A sum of squares for the XY model in a field on an infinite chain

Each site has a spin ½ with Pauli matrices X, Y, Z, and a string is a product of these. H is the sum of h over all shifts of the site numbers. Enclose the ground-state energy per site, e₀, for
  (a) h = −2X₁X₂ − 2Y₁Y₂ − 5X₁
  (b) h = 4X₁X₂ + Y₁Y₂ − 5Z₁
  (c) h = −2X₁X₂ − Y₁Y₂ − 4X₁

Bounds are rounded outwards (lower ones down, upper ones up). Unless stated otherwise, percentages come from the rounded numbers as printed.

(a) Giving each term its own lowest eigenvalue, e₀ ≥ −9. The aim is to write the energy as a constant plus squares A†A, whose means cannot be negative. H is unchanged by shifts. Average the ground state over them, and write ≃ between operators that then have equal means. In A†A, two strings with real coefficients leave a cross term only if they commute, and a relative factor i reverses that. Take
  A₁ = 5X₂X₃ − 5X₃ + iY₂Z₃ − iY₁Z₂X₃
    A₁†A₁ = 52 − 50X₂ − 10Y₁Y₂ − 10Y₂Y₃ + 2Y₁X₂Y₃ ≃ 52 − 50X₁ − 20Y₁Y₂ + 2Y₁X₂Y₃
  A₂ = 8X₂ − 8X₃ − Y₁Y₃
    A₂² = 129 − 128X₂X₃ − 16Y₁X₂Y₃ ≃ 129 − 128X₁X₂ − 16Y₁X₂Y₃
Let W = 8A₁†A₁ + A₂², and compare it with the energy term by term:
operator | coefficient in W | in 80h
X₁X₂ | −128 | −160
Y₁Y₂ | 8·(−20) = −160 | −160
X₁ | 8·(−50) = −400 | −400
Y₁X₂Y₃ | 8·2 − 16 = 0 | 0
1 | 8·52 + 129 = 545 | 0
So 80h ≃ W − 545 − 32X₁X₂. As ⟨W⟩ ≥ 0 and no string's mean exceeds 1 in size, e₀ ≥ (−545 − 32)/80 = −7.2125.

For an upper bound, take the state (unnormalized, with Z = 1 on ↑), repeated every two sites:
  6|↑↑⟩ + 7|↑↓⟩ + 7|↓↑⟩ + 6|↓↓⟩ on sites 2 and 3, with ⟨X₂⟩ = ⟨X₃⟩ = 84/85, ⟨Y₂⟩ = ⟨Y₃⟩ = 0, ⟨X₂X₃⟩ = 1, ⟨Y₂Y₃⟩ = 13/85
A term's mean is the product of its parts' means in the blocks. The terms of h and of its shift by 1 give e₀ ≤ [−2·(84/85)·(84/85) − 5·(84/85) − 2 − 2·(13/85) − 5·(84/85)]/2 ≤ −7.0707.

Hence −7.2125 ≤ e₀ ≤ −7.0707, a gap of 2.0% of the trial energy's depth below the spectrum's mean (at 0). A ring of 12 sites gives −7.143 (uncertified). Of the unrounded lower bound's slack in that ring, in shares rounded to add up, the squares in turn hold 24%, 64%, and the leftover terms 12%.

(b) Term by term, e₀ ≥ −10. Average as before. Take
  A₁ = 4 + 3X₁X₂ − 3Z₁ + iX₁Y₂
    A₁†A₁ = 35 + 24X₁X₂ − 24Z₁ − 6Z₂ + 6Y₁Y₂ ≃ 35 + 24X₁X₂ − 30Z₁ + 6Y₁Y₂
Let W = A₁†A₁:
operator | in W | in 6h
X₁X₂ | 24 | 24
Y₁Y₂ | 6 | 6
Z₁ | −30 | −30
1 | 35 | 0
So 6h ≃ W − 35. As ⟨W⟩ ≥ 0, e₀ ≥ −35/6 ≥ −5.8334.

For an upper bound, take these blocks side by side, repeated every two sites:
  2|↑⟩ − |↓⟩ on site 1, with ⟨X₁⟩ = −4/5, ⟨Y₁⟩ = 0, ⟨Z₁⟩ = 3/5
  2|↑⟩ + |↓⟩ on site 2, with ⟨X₂⟩ = 4/5, ⟨Y₂⟩ = 0, ⟨Z₂⟩ = 3/5
The terms of h and of its shift by 1 give e₀ ≤ [4·(−4/5)·(4/5) − 5·(3/5) + 4·(4/5)·(−4/5) − 5·(3/5)]/2 = −5.56.

Hence −5.8334 ≤ e₀ ≤ −5.56, a gap of 4.9% of the trial energy's depth below the spectrum's mean (at 0). A ring of 12 sites gives −5.610.

(c) Term by term, e₀ ≥ −7. Average as before. Take
  A₁ = 6Y₂ − Y₃ + 4iZ₂ + 2iX₁Z₂
    A₁†A₁ = 57 − 12Y₂Y₃ − 48X₂ − 24X₁X₂ + 16X₁ ≃ 57 − 12Y₁Y₂ − 32X₁ − 24X₁X₂
Let W = A₁†A₁:
operator | in W | in 12h
X₁X₂ | −24 | −24
Y₁Y₂ | −12 | −12
X₁ | −32 | −48
1 | 57 | 0
So 12h ≃ W − 57 − 16X₁. Thus e₀ ≥ (−57 − 16)/12 = −73/12 ≥ −6.0834.

For an upper bound, take the state with X₁ = X₂ = 1, repeated every two sites. Only products of the fixed strings have nonzero means, so ⟨X₁X₂⟩ = ⟨X₂X₃⟩ = 1, ⟨Y₁Y₂⟩ = ⟨Y₂Y₃⟩ = 0. The terms of h and of its shift by 1 give e₀ ≤ [−2 − 4 − 2 − 4]/2 = −6.

Hence −6.0834 ≤ e₀ ≤ −6, a gap of 1.4% of the trial energy's depth below the spectrum's mean (at 0). A ring of 12 sites gives −6.042.